Is there a gap in a four-state chain with the moves 00 ↔ 21 and 23 ↔ 32?

Each site of an infinite chain has the states |0⟩, |1⟩, |2⟩, |3⟩, and H = Σhᵢ, where hᵢ acts on 2 consecutive sites as P₁ + P₂ + P₃, with orthogonal projectors on
P₁: 2|00⟩ − 3|21⟩
P₂: |23⟩ − |32⟩
P₃: the span of |13⟩, |22⟩, |33⟩
Bound Δ, the infimum of the positive spectrum over all finite defects and domain walls between zero-energy states.

All bounds are rounded outwards (lower ones down, upper ones up). The percentage width comes from the printed bounds.

The moves conserve the counts N(1) − N(2) and N(3). Up to period 3, the repeating patterns on which no term acts are 1, 01, 02, 03, 011, 012 and 031.

Upper bounds. H maps a finite defect in such patterns only to other shapes and positions of it, and any positive level among these is at least Δ. A search of thousands of defects for low levels gave these examples:
- …111 00230 111…, …111 21230 111…, …111 00320 111… and …111 21320 111… form a closed class, which stays in place. On it 26H = [[21,−12,−13,0], [−12,31,0,−13], [−13,0,21,−12], [0,−13,−12,57]]. Here the lowest level is at most 0.08894, a root of 26x³ − 104x² + 99x − 8.
- …3030 003 111…, …3030 213 111…, …0303 2103 111… and …3030 23103 111… form a closed class, which stays in place. On it 26H = [[16,−12,−12,0], [−12,44,0,0], [−12,0,31,−13], [0,0,−13,13]]. Here the lowest level is at most 0.07708, a root of 338x⁴ − 1352x³ + 1645x² − 586x + 36.
- …3030 0023 111… belongs to a closed class of 12 shapes, which stays in place. Here the lowest level is at most 0.06247.

On 3 sites, h₁+h₂ splits the strings on which it acts into connected classes:
000 021 210: [[8,−6,−6], [−6,9,0], [−6,0,9]]/13, eigenvalues 0, 9/13, 17/13
001 211 (and 4 more with this spectrum): [[4,−6], [−6,9]]/13, eigenvalues 0, 1
003 213 (and 1 more with this spectrum): [[4,−6], [−6,22]]/13, characteristic polynomial 13x² − 26x + 4, eigenvalues (13 − 3√13)/13, (13 + 3√13)/13
013 (and 10 more with this spectrum): 1
123 132: [[1,−1], [−1,3]]/2, characteristic polynomial 2x² − 4x + 1, eigenvalues (2 − √2)/2, (2 + √2)/2
133 (and 2 more with this spectrum): 2
223 232 322 (and 1 more with this spectrum): [[3,−1,0], [−1,2,−1], [0,−1,3]]/2, eigenvalues 1/2, 3/2, 2
231 300 321: [[13,0,−13], [0,8,−12], [−13,−12,31]]/26, characteristic polynomial x(26x² − 52x + 17), eigenvalues 0, (26 − 3√26)/26, (26 + 3√26)/26

Lower bounds. Let εₘ be the least nonzero level of m consecutive terms with open ends. Terms more than 1 apart commute, so their products are ≥ 0, and ‖h‖ ≤ 1. Squaring the block and adding its translates, as Knabe did, then gives Δ ≥ (mεₘ − 1)/(m − 1), which no length below makes positive. More flexibly, a semidefinite program makes Σᵢⱼhᵢhⱼ/(m − |i − j|) − γΣhᵢ/m + Y⊗1 − 1⊗Y ≥ 0 on the block, where Y acts on the excited states of m − 1 terms, within each class of strings that they connect. Over all translates Y cancels and only distant products are missing, so H² ≥ γH and Δ ≥ γ.
m | largest matrix | εₘ ≥ | in the class of | unknowns in Y | γ | seconds
2 | 3 | 0.1679 | 003 | 5 | fails (≈ −0.42) | 0.03
3 | 6 | 0.0889 | 0023 | 46 | fails (≈ −0.047) | 0.07
4 | 10 | 0.0638 | 00023 | 291 | 0.0135 | 1
5 | 20 | 0.0472 | 231023 | 1636 | 0.0447 | 8

What mattered at m = 5. Each version of that inequality is limited by a worst block state (uncertified), whose products at distance 0, 1, … add up to about the best γ, in units of its energy. With Y = 0 it has 4, 9, 31, 46, 10% of its energy on successive terms, whereas Y forces equal shares.
version | % of its energy in the leading parts of h | products by distance | γ
Y = 0 | P₃: 46, P₁: 41, P₂: 13 | 1.000, −1.272, 0.113, 0.004, 0.0004 | none
no products beyond distance 1 | P₁: 50, P₃: 50 | 1.000, −1.177 | none
full | P₃: 46, P₁: 39, P₂: 15 | 1.0000, −1.0358, 0.0785, 0.0020, ≈0 | 0.0447

So 0.0447 ≤ Δ ≤ 0.06247, a width of 28% of the upper bound.